Onsager's bound for 58 ions in a round harmonic trap

58 classical point ions move in three dimensions: 8 of kind A (charge q = 1, stiffness s = 1) and 50 of kind B (charge q = 3, stiffness s = 2). A pair at distance r has the energy qq′/r, and the trap gives each particle qsρ²/2, where ρ is its distance from the centre. Enclose the lowest energy E₀.

Bounds are rounded outwards (lower ones down, upper ones up). Percentage gaps come from the printed bounds.

Onsager's idea is to smear each charge over a ball of radius a. By Newton's theorem that can only lower the repulsions, and it adds the self-energy 3q²/(5a). The result is a charged fluid, whose energy is convex in its density, so it can't lie below the fluid's equilibrium.

The fluid. A layer that encloses the charge y balances at ρ³ = y/s, and adds (3/2)(sy²)^(1/3) per unit charge, whose integral is 0.9(sy⁵)^(1/3). Stiffer kinds lie inside, with empty gaps between them.
kind | y | ρ | energy
B | 0 to 150 | 0 to 4.217 | 4801.81
A | 150 to 158 | 5.313 to 5.406 | 344.76
The total is 5146.57.

Smearing also raises a particle's trap energy by (3/10)qsa². The two costs are least at a³ = q/s, when the ball has the fluid's density, and then total 0.9q²/a. The table uses the unrounded a.
kind | a | cost each | cost in all
A | 1 | 0.9 | 7.20
B | 1.1447 | 7.076 | 353.80
Subtracting 361.00 gives E₀ ≥ 4785.5.

The best of 300 numerical descents gives 4785.5 ≤ E₀ ≤ 4796.2. Its particles lie at these ρ:
kind | fluid | crystal | 2a | median distance to the nearest particle of any kind
A | 5.31–5.41 | 8 at 5.29–5.31 | 2.00 | 2.36
B | 0.00–4.22 | 10 at 1.66–1.88, 40 at 3.27–3.56 | 2.29 | 1.88

Overlapping balls account for 8.7% of the gap (uncertified, from unrounded values): 178 BB pairs within 2.29, the closest at 1.80. The rest is the smeared crystal's energy above the fluid's. Relative to the correlation energy, 350.4, by which the crystal undercuts the 5146.57 of the fluid, the gap is 3.1%. Other shapes, each at its best size, do no better:
smearing | lower bound | gap
hollow spheres | 4767.5 | 8.2%
Gaussian clouds | 4773.3 | 6.5%
balls of one radius, 1.141 | 4785.4 | 3.1%

By the virial theorem the trap holds a third of E₀, so in any ground state its energy is between 1595.1 and 1598.8.